The hyperfine ground state of a metal ion with 16 nuclei

A spin 1, S₁, has H = Σ A S₁·I (model values, MHz) with 1 × ⁵⁹Co (I = 7/2, A = 24), 6 × ¹⁹F (I = 1/2, A = 15), 1 × ¹⁹F (I = 1/2, A = 8), 6 × ¹H (I = 1/2, A = 5) and 2 × ¹⁹F (I = 1/2, A = 1). Bound the lowest energy E₀.

Bounds are rounded outwards (lower ones down, upper ones up), term by term in the sums for δ. Errors come from the printed bounds.

E₀ is at least the sum of the minima of H's parts, and for spins a ≤ b a dot product lies between −a(b+1) and ab. Nucleus by nucleus, E₀ ≥ −24×1×(7/2 + 1) − 6×15×(1/2)×(1 + 1) − 8×(1/2)×(1 + 1) − 6×5×(1/2)×(1 + 1) − 2×1×(1/2)×(1 + 1) = −238.

Call the groups' total spins S₂ to S₆. A star of bonds has no sign problem, so by Perron–Frobenius the ground state has each at its largest size, K = 7/2 for S₂, 6×1/2 = 3 for S₃, 1/2 for S₄, 6×1/2 = 3 for S₅ and 2×1/2 = 1 for S₆. Lieb–Mattis gives its total spin, S = |7/2 + 3 + 1/2 + 3 + 1 − 1| = 10. The collinear state gives E₀ ≤ −1×(24×7/2 + 15×3 + 8×1/2 + 5×3 + 1×1) = −149, and group by group E₀ ≥ −24×1×(7/2 + 1) − 15×1×(3 + 1) − 8×(1/2)×(1 + 1) − 5×1×(3 + 1) − 1×1×(1 + 1) = −198.

Slice the couplings into nested layers, each with one coupling to a sum of spins S(…):
  9 S₁·S₂ ≥ −9×1×(7/2 + 1) = −40.5
  7 S₁·S(2,3) ≥ −7×1×(13/2 + 1) = −52.5
  3 S₁·S(2,3,4) ≥ −3×1×(7 + 1) = −24
  4 S₁·S(2,3,4,5) ≥ −4×1×(10 + 1) = −44
  S₁·S(2…6) ≥ −1×1×(11 + 1) = −12
So E₀ ≥ −173.

Split S₁ into 2 spins 1/2, and minimize each alone. For spin 1/2 and A > 0 the ground state has every group up and the central spin down, mixed with single flip-flops. Its energy is −ΣAK/2 − δ, where the secular equation reads δ = Σ A²K/(2ΣAK + 2δ − A). Here 2ΣAK = 298 and A²K = 24²×7/2 = 2016, 15²×3 = 675, 8²×1/2 = 32, 5²×3 = 75, 1²×1 = 1. The right side falls with δ, so upper and lower bounds alternate, starting from half the largest A:
  δ ≤ 12 gives δ ≥ 2016/298 + 675/307 + 32/314 + 75/317 + 1/321 ≥ 6.765 + 2.198 + 0.101 + 0.236 + 0.003 = 9.303
  δ ≥ 9.303 gives δ ≤ 2016/292.606 + 675/301.606 + 32/308.606 + 75/311.606 + 1/315.606 ≤ 6.89 + 2.239 + 0.104 + 0.241 + 0.004 = 9.478
  δ ≤ 9.478 gives δ ≥ 2016/292.956 + 675/301.956 + 32/308.956 + 75/311.956 + 1/315.956 ≥ 6.8815 + 2.2354 + 0.1035 + 0.2404 + 0.0031 = 9.4639
  δ ≥ 9.4639 gives δ ≤ 2016/292.9278 + 675/301.9278 + 32/308.9278 + 75/311.9278 + 1/315.9278 ≤ 6.8823 + 2.2357 + 0.1036 + 0.2405 + 0.0032 = 9.4653
So E₀ ≥ −2×(298/4 + 9.4653) = −167.9306.

From above, couple spins of sizes a and b to c (a ⊗ b → c), step by step. In a coupled state Sᵢ acts as gᵢS(X) (projection theorem), with g = 1 at first. Joining X to Y adds the energy G times the product S(X)·S(Y), where G = Σ A gᵢgⱼ over the bonds between them:
  Align S(2,3) to 13/2: g = 6/13 for spin 3 and 7/13 for spin 7/2.
  Align S(4,5,6) to 9/2: g = 1/9 for spin 1/2, 2/9 for spin 1 and 2/3 for spin 3.
  S₁ with S(2,3), 1 ⊗ 13/2 → 11/2: product (35.75 − 2 − 48.75)/2 = −7.5, G = 24×(7/13) + 15×(6/13) = 258/13, energy −1935/13; g scales by (2 − 7.5)/35.75 = −2/13 and 15/13.
  S(1,2,3) with S(4,5,6), 11/2 ⊗ 9/2 → 10: product (110 − 35.75 − 24.75)/2 = 24.75, G = 8×(−2/13)×(1/9) + 5×(−2/13)×(2/3) + 1×(−2/13)×(2/9) = −80/117, energy −220/13.
So E₀ ≤ −1935/13 − 220/13 = −2155/13, with S = 10.

Diagonalizing 20 states certifies −167.78 ≤ E₀ ≤ −167.77 MHz. Measured from the upper end, and relative to the 18.77 that it gains below the collinear state, the errors are 374% for nuclei, 161% for groups, 28% for layers, 0.86% for δ and 11% for the coupled state. At total Sᶻ = 10, ⟨Sᶻ⟩ ≈ −0.874 for S₁, 3.409 for S₂, 2.969 for S₃, 0.499 for S₄, 2.997 for S₅ and 1.000 for S₆.